Choosing moments to bound the energy of a 10-site piece of the triangular lattice in the Hubbard model

The sites, with one orbital each, lie on a triangular grid:

     1
   2   3       4
 5   6   7   8   9
          10

The 15 nearest-neighbour bonds are 1–2–3, 5–6–7–8–9, 1–3, 2–5, 2–6, 3–6, 3–7, 4–8, 4–9, 7–10 and 8–10. The Hamiltonian is H = −t Σ hᵢⱼ + Σ εᵢnᵢ + U Σ nᵢ↑nᵢ↓, where hᵢⱼ = Σσ (c†ᵢσ cⱼσ + h.c.) hops along a bond. Here t = 1 and U = 4, so energies are in units of t. The site energy εᵢ is 1 on sites 3 and 6, and 0 elsewhere.

E₀ is the lowest energy of this finite lattice model with eight electrons. Which of 10 families of constraints raise a lower bound on it most cheaply?

Bounds are rounded outwards (lower ones down, upper ones up). Unless stated otherwise, gaps and percentages come from the printed numbers.

The one-electron levels are −3.028, −2.353, −1.057, −0.414, 0.351, 1, 1.365, 1.495, 2.226 and 2.414, so eight free electrons close a shell below a gap of 0.765, at a total of −13.70. With the interaction, the best determinant found, with Sᶻ = 1, gives E₀ ≤ −7.6241, and a Lanczos vector of spin 0 over 44,100 determinants gives E₀ ≤ −9.0364. Their difference, 1.4123, serves as the correlation energy.

A ground state makes the matrix ⟨A†B⟩ positive semidefinite for A, B in any list of operators, and has ⟨A†(Σnᵢ − 8)⟩ = 0, so the least ⟨H⟩ under these conditions is a lower bound. The first list has 1, cᵢσ, nᵢ, nᵢ↑nᵢ↓, cᵢ↑cᵢ↓, the spins Sᵢ and their adjoints. Averaging over spin rotations and the four permutations of the sites that preserve H leaves 186 unknown moments, and the bound is −13.5643. No state has the optimal moments found. They make site 1 empty, single and double with probabilities p₀ = 0.000, p₁ = 1.000 and p₂ = 0.000, for which Cauchy–Schwarz limits √(⟨h₁₂⟩² + ⟨h₁₃⟩²) to √(8p₁)(√p₀ + √p₂) = 0.00, yet they have √(0.891² + 1.363²) = 1.63.

At site 2 the equations of motion are
  [c₂↑, H] = −c₁↑ − c₃↑ − c₅↑ − c₆↑ + 4n₂↓c₂↑,
  [n₂↓c₂↑, H] = 4n₂↓c₂↑ − (n₂↓c₁↑ − S⁻₂c₁↓ + c†₁↓c₂↑c₂↓) − (n₂↓c₃↑ − S⁻₂c₃↓ + c†₃↓c₂↑c₂↓) − (n₂↓c₅↑ − S⁻₂c₅↓ + c†₅↓c₂↑c₂↓) − (n₂↓c₆↑ − S⁻₂c₆↓ + c†₆↓c₂↑c₂↓).
They suggest some of these 10 candidates, each taken together with adjoints, spin-rotated images and i ↔ j:
- Hubbard operators: nᵢ↓cᵢ↑ on the 10 sites
- bond hops: c†ᵢσ cⱼσ′ on the 15 bonds
- spin-dressed electrons: Sᶻᵢcⱼ↑ + S⁻ᵢcⱼ↓ on the 15 bonds
- charge-dressed electrons: nᵢcⱼ↑ on the 15 bonds
- assisted hops: Σσ (nᵢ,−σ − ½)c†ᵢσ cⱼσ on the 15 bonds
- spin-dressed Hubbard operators: Sᶻᵢ(nⱼ↓ − ½)cⱼ↑ + S⁻ᵢ(nⱼ↑ − ½)cⱼ↓ on the 15 bonds
- distant spin dressings: Sᶻᵢcₖ↑ + S⁻ᵢcₖ↓ on the 14 pairs i, k two bonds apart
- distant charge dressings: nᵢcₖ↑ on the 14 pairs i, k two bonds apart
- two-site density matrices: ρ ⪰ 0 on the 15 bonds
- three-site density matrices: ρ ⪰ 0 on the 23 connected triples

Each round tries every candidate left. The table gives the share of the remaining gap that it closes, and in brackets the moments that it adds. Of those that close at least 2% and a third of the round's largest share, the best per added moment is kept. A row ends when its family is kept. We stop after six rounds. Figures for sets whose bounds aren't printed use unrounded values.

candidate | round 1 | round 2 | round 3 | round 4 | round 5 | round 6
Hubbard operators | 81% (72) | 68% (44)
bond hops | 72% (353) | 61% (335) | 15% (335) | 8% (285) | 3% (240) | 5% (240)
spin-dressed electrons | 0% (316) | 26% (288) | 63% (378)
charge-dressed electrons | 38% (307) | 20% (279) | 15% (369) | 18% (586) | 21% (759) | 18% (1014)
assisted hops | 51% (663) | 21% (635) | 5% (627) | 0.3% (606) | 1% (606) | 1% (551)
spin-dressed Hubbard operators | 0% (350) | 8% (322) | 22% (378) | 34% (570) | 43% (836)
distant spin dressings | 0% (261) | 3% (261) | 42% (332) | 47% (561)
distant charge dressings | 4% (260) | 1% (260) | 11% (331) | 3% (611) | 7% (716) | 7% (951)
two-site density matrices | 40% (28)
three-site density matrices | 67% (899) | 46% (871) | 33% (848) | 29% (696) | 21% (662) | 24% (510)

round | added | moments | largest block | seconds for the kept set | E₀ ≥ | gap/correlation energy
1 | two-site density matrices | 214 | 14 | 0.1 | −11.7716 | 194%
2 | Hubbard operators | 258 | 14 | 0.2 | −9.9073 | 62%
3 | spin-dressed electrons | 636 | 32 | 0.5 | −9.3569 | 23%
4 | distant spin dressings | 1197 | 47 | 1.5 | −9.2075 | 12%
5 | spin-dressed Hubbard operators | 2033 | 65 | 5.4 | −9.1347 | 7.0%
6 | three-site density matrices | 2543 | 65 | 9.0 | −9.1108 | 5.3%

The spin-dressed electrons work together with the two-site density matrices: they raise the bound by under 0.001 in round 1, but by 0.709 in round 2. Once the Hubbard operators are in, the gain from bond hops falls from 1.674 to 0.130. Leaving one family out of the final set multiplies its gap by 1.00 (two-site density matrices), 6.0 (Hubbard operators), 3.4 (spin-dressed electrons), 1.92 (distant spin dressings), 1.82 (spin-dressed Hubbard operators) and 1.32 (three-site density matrices).

Here are some uncertified moments of the optima found, beside the symmetry-averaged trial state's. Spin correlations are left out where the energy needn't fix them yet.

moment | round 1 | round 2 | round 6 | trial state
⟨n₁⟩ | 0.916 | 0.921 | 0.955 | 0.968
⟨n₂⟩ | 0.836 | 0.784 | 0.766 | 0.755
⟨n₃⟩ | 0.611 | 0.603 | 0.663 | 0.663
⟨n₄⟩ | 0.783 | 0.832 | 0.810 | 0.813
⟨n₇⟩ | 0.911 | 0.850 | 0.829 | 0.823
⟨n₁↑n₁↓⟩ | 0.029 | 0.048 | 0.088 | 0.096
⟨n₂↑n₂↓⟩ | 0.028 | 0.070 | 0.077 | 0.079
⟨n₃↑n₃↓⟩ | 0.007 | 0.029 | 0.045 | 0.047
⟨n₄↑n₄↓⟩ | 0.046 | 0.059 | 0.062 | 0.062
⟨n₇↑n₇↓⟩ | 0.031 | 0.074 | 0.087 | 0.085
⟨h₁₂⟩ | 0.981 | 0.907 | 0.754 | 0.716
⟨h₁₃⟩ | 0.890 | 0.924 | 1.033 | 1.086
⟨h₂₃⟩ | 0.800 | 0.799 | 0.922 | 0.963
⟨h₃₆⟩ | 0.792 | 0.675 | 0.506 | 0.456
⟨h₃₇⟩ | 0.913 | 0.730 | 0.602 | 0.542
⟨S₁·S₂⟩ | – | – | −0.090 | −0.065
⟨S₁·S₃⟩ | – | – | −0.259 | −0.278
⟨S₂·S₃⟩ | – | – | −0.124 | −0.132
⟨S₃·S₆⟩ | – | – | −0.056 | −0.039

The mean occupations per one-electron orbital, each rounded on its own, are:

level | round 1 | round 2 | round 6 | trial state
−3.028 | 1.983 | 1.952 | 1.909 | 1.908
−2.353 | 1.967 | 1.926 | 1.883 | 1.879
−1.057 | 1.954 | 1.729 | 1.774 | 1.778
−0.414 | 1.455 | 1.354 | 1.579 | 1.647
0.351 | 0.458 | 0.631 | 0.368 | 0.278
1.000 | 0.149 | 0.176 | 0.142 | 0.140
1.365 | 0.011 | 0.142 | 0.167 | 0.184
1.495 | 0.005 | 0.066 | 0.056 | 0.053
2.226 | 0.017 | 0.014 | 0.050 | 0.054
2.414 | 0.000 | 0.010 | 0.073 | 0.080

With the multipliers checked in interval arithmetic, the families kept give −9.1108 ≤ E₀ ≤ −9.0364. For other values of U, here is the bracket with the first list and Hubbard operators, and the share of it that one more family closes.

U | −8 | −2 | 1 | 2 | 8 | 16
E₀ ≤ | −35.914 | −17.757 | −12.131 | −10.853 | −7.138 | −5.719
E₀ ≥ | −36.883 | −18.049 | −12.260 | −11.269 | −8.413 | −7.163
bond hops | 12% | 8% | 20% | 20% | 7% | 9%
spin-dressed electrons | 22% | 36% | 72% | 70% | 57% | 56%
charge-dressed electrons | 55% | 44% | 39% | 23% | 13% | 16%
assisted hops | 16% | 1% | 0.1% | 1% | 6% | 15%
spin-dressed Hubbard operators | 20% | 20% | 17% | 15% | 20% | 31%
distant spin dressings | 3% | 27% | 56% | 48% | 40% | 39%
distant charge dressings | 8% | 23% | 24% | 16% | 11% | 11%
two-site density matrices | 7% | 2% | 0.2% | 0.1% | 4% | 8%
three-site density matrices | 44% | 30% | 35% | 39% | 36% | 44%